Frenkel–Kontorova chain in the potential (1 − cos x) + 0.1(1 − cos 3x)

An infinite classical chain has atoms at real positions xᵢ, measured as phases of the substrate (radians in H), and H = Σ [W(xᵢ₊₁ − xᵢ) + V(xᵢ)], with W(d) = (d − a)²/2 and V(x) = (1 − cos x) + 0.1(1 − cos 3x). Bound the least energy per site, E₀, over all configurations and mean spacings, for a = 30°, 75°, 95°, 125°, 130° and 165°.

Bounds are rounded outwards (lower ones down, upper ones up). Gaps come from the printed bounds.

Give the link from x to y the energy W(y − x) + (V(x) + V(y))/2 + u(y) − u(x). For any bounded u the last two terms telescope, so the cheapest link bounds E₀ from below. The symmetry (x, y) → (−y, −x) allows an odd u, so take u = Σ bₘ sin mx, with m = 1 to n. A linear program chooses the bₘ, and interval arithmetic on a refined grid, with a bound on the curvature between its points, proves each minimum. By periodicity only |y − x − a| ≤ π matters.

For a = 30°, the trial state, from a search of periodic ones, has every x = 0°. It gives E₀ ≤ 0.13708, while states with mean steps of 51.4° and 60° lie 518% and 607% higher (such comparisons use unrounded energies, and omit rivals with periods over 7 sites, which can lie closer or slightly lower). With u = 0 a cheapest link runs from about −10° to 10°, and changes sin x by 0.35, which a chain cannot do on average. Percentages are relative to the upper bound.

n | bₘ | lower bound | gap
0 | – | 0.0437 | 68%
1 | 0.53 | 0.13706 | 0.015%

For a = 75°, the trial state has every x = 0°. It gives E₀ ≤ 0.85674, while states with mean steps of 51.4° and 60° lie 0.61% and 1.1% higher. With u = 0 a cheapest link runs from about −27° to 27°, and changes sin x by 0.91.

n | bₘ | lower bound | gap
0 | – | 0.260 | 70%
1 | 0.64 | 0.699 | 18%
2 | 0.707, 0.143 | 0.8213 | 4.1%
3 | 0.6857, 0.1212, 0.0359 | 0.8305 | 3.1%
5 | not listed | 0.85391 | 0.33%
8 | not listed | 0.85658 | 0.019%

For a = 95°, the trial state takes x = 24.2°, 112.6°, 247.4°, 335.8° and repeats 360° further on, a mean step of 90°. It gives E₀ ≤ 0.92117, while states with mean steps of 102.9° and 72° lie 4.1% and 4.5% higher. With u = 0 a cheapest link runs from about −35° to 35°, and changes sin x by 1.1.

n | bₘ | lower bound | gap
0 | – | 0.401 | 56%
1 | 0.43 | 0.8330 | 9.6%
2 | 0.4272, 0.0538 | 0.91941 | 0.19%

For a = 125°, the trial state takes x = 105.5°, 254.5°, 360° and repeats 360° further on, a mean step of 120°. It gives E₀ ≤ 0.93099, while states with mean steps of 102.9° and 144° lie 10% and 14% higher. With u = 0 a cheapest link runs from about −78° to 26°, and changes sin x by 1.4.

n | bₘ | lower bound | gap
0 | – | 0.632 | 32%
1 | 0.2355 | 0.92834 | 0.28%
2 | 0.24, 0.01 | 0.92949 | 0.16%

For a = 130°, the trial state takes x = 0°, 105.5°, 254.5° and repeats 360° further on, a mean step of 120°. It gives E₀ ≤ 0.94242, while states with mean steps of 144° and 102.9° lie 10% and 13% higher. With u = 0 a cheapest link runs from about −85° to 25°, and changes sin x by 1.4. A step is skipped if the linear program's unrounded optimum gains under 0.1% on the step before.

n | bₘ | lower bound | gap
0 | – | 0.664 | 30%
1 | 0.214 | 0.93271 | 1.0%
2 | – | gains under 0.1% | –
3 | 0.253, 0.003, 0.056 | 0.94227 | 0.016%

For a = 165°, the trial state has 11 relaxed values of x (not listed) and repeats 1800° further on, a mean step of 163.6°. It gives E₀ ≤ 1.02175, while states with mean steps of 180° and 154.3° lie 1.1% and 1.1% higher. With u = 0 a cheapest link runs from about −112° to 30°, and changes sin x by 1.4.

n | bₘ | lower bound | gap
0 | – | 0.889 | 13%
1 | 0.072 | 0.9859 | 3.5%
2 | 0.0727, −0.0229 | 0.9879 | 3.3%
3 | 0.072, −0.013, 0.011 | 0.9952 | 2.6%
5 | not listed | 1.01317 | 0.84%
8 | not listed | 1.02066 | 0.11%

The lower bounds took 5 s.